A Delsarte–Yudin test of the axes through an eigenspace embedding of the block graph of a Steiner system S(2, 4, 37) as a ground state of 1/(r² + 2) on ℝP³⁵

N = 111 undirected axes in ℝ³⁶ act as classical particles. Two at an angle θ have the distance r = sin θ. The energy E sums 1/(r² + 2) over all 6105 pairs, and E₀ is its minimum. The candidate is the axes through the vertices of the block graph of a Steiner system S(2, 4, 37), which is distance-regular with intersection array {44, 24; 1, 16}, projected on the eigenspace 7 of its adjacency matrix and normalized.

Bounds are rounded outwards (lower ones down, upper ones up). Unlike other decimals, differences from a bound (also as percentages) use its printed value.

A vertex has 44, 66 others at graph distances 1, 2. The eigenvalue equation for the inner products t_i at distance i reads 44t₁ = 7, 1 + 19t₁ + 24t₂ = 7t₁, so they are 7/44, −4/33. Their squares sum to 37/12 over all vertices, which confirms the dimension 111/(37/12) = 36. For axes these inner products are squared.

With t = cos²θ, a pair has f(t) = 1/(3 − t). The zonal polynomials of ℝP³⁵ are P₁ = (36t − 1)/35, P₂ = (1520t² − 228t + 3)/1295, P₃ = (4928t³ − 1680t² + 120t − 1)/3367, … Decimals are calculated from unrounded values, and then rounded.
t | partners n | f | P₁ | P₂ | P₃
16/1089 | 66 | 1089/3251 | −57/4235 | −697/41507235 | 0.00012357
49/1936 | 44 | 1936/5759 | −43/16940 | −0.0013876 | 0.00030915
So E/N = ½ Σ n f = 18.44986561. The candidate's structure factors S_k = 1 + Σ n P_k are S₁ = 0, S₂ = 0.93784, S₃ = 1.0218, so it's a 1-design. Any configuration's S_k are sums of squares, and for h = Σ c_k P_k,
2E/N = 111c₀ − h(1) + Σ n (f − h) + Σ_(k≥1) c_k S_k.
A bound needs h ≤ f and c₁, c₂, … ≥ 0.

Interpolating f at its own 16/1089, 16/1089, 49/1936, 49/1936 gives Newton coefficients 1089/3251, 0.112207483, 0.03772073052, 0.01268055813, and h = 0.336504432 + 0.1137548321 P₁ + 0.03522918773 P₂ + 0.008663847248 P₃. It proves E₀/N ≥ 18.42891, and misses the candidate by (c₂S₂ + c₃S₃)/2 ≈ 0.021.

With S₁ = 0 the 110 partners have the mean t = 5/264, so Jensen's inequality suggests a tangent nearby. At t = 1/50, f = 50/149 and f′ = 2500/22201, so the tangent is h = 67225/199809 + (21875/199809) P₁. The slack f − h = (2500/22201)(t − 1/50)²/(3 − t) is nonnegative on [0, 1). Hence E₀/N ≥ (111c₀ − h(1))/2 = (111 × 67225/199809 − 9900/22201)/2, and
18.4498070 ≤ E₀/N ≤ 18.4498657.

These bounds differ by 5.87×10⁻⁵, which is 0.10% of the 0.0579 saved over random positions. Of the slack, 59.9% comes from t = 16/1089 and 40.1% from t = 49/1936. The best of 8 numerical descents stops 4.9×10⁻⁵ per particle above the candidate, so its optimality is left open here.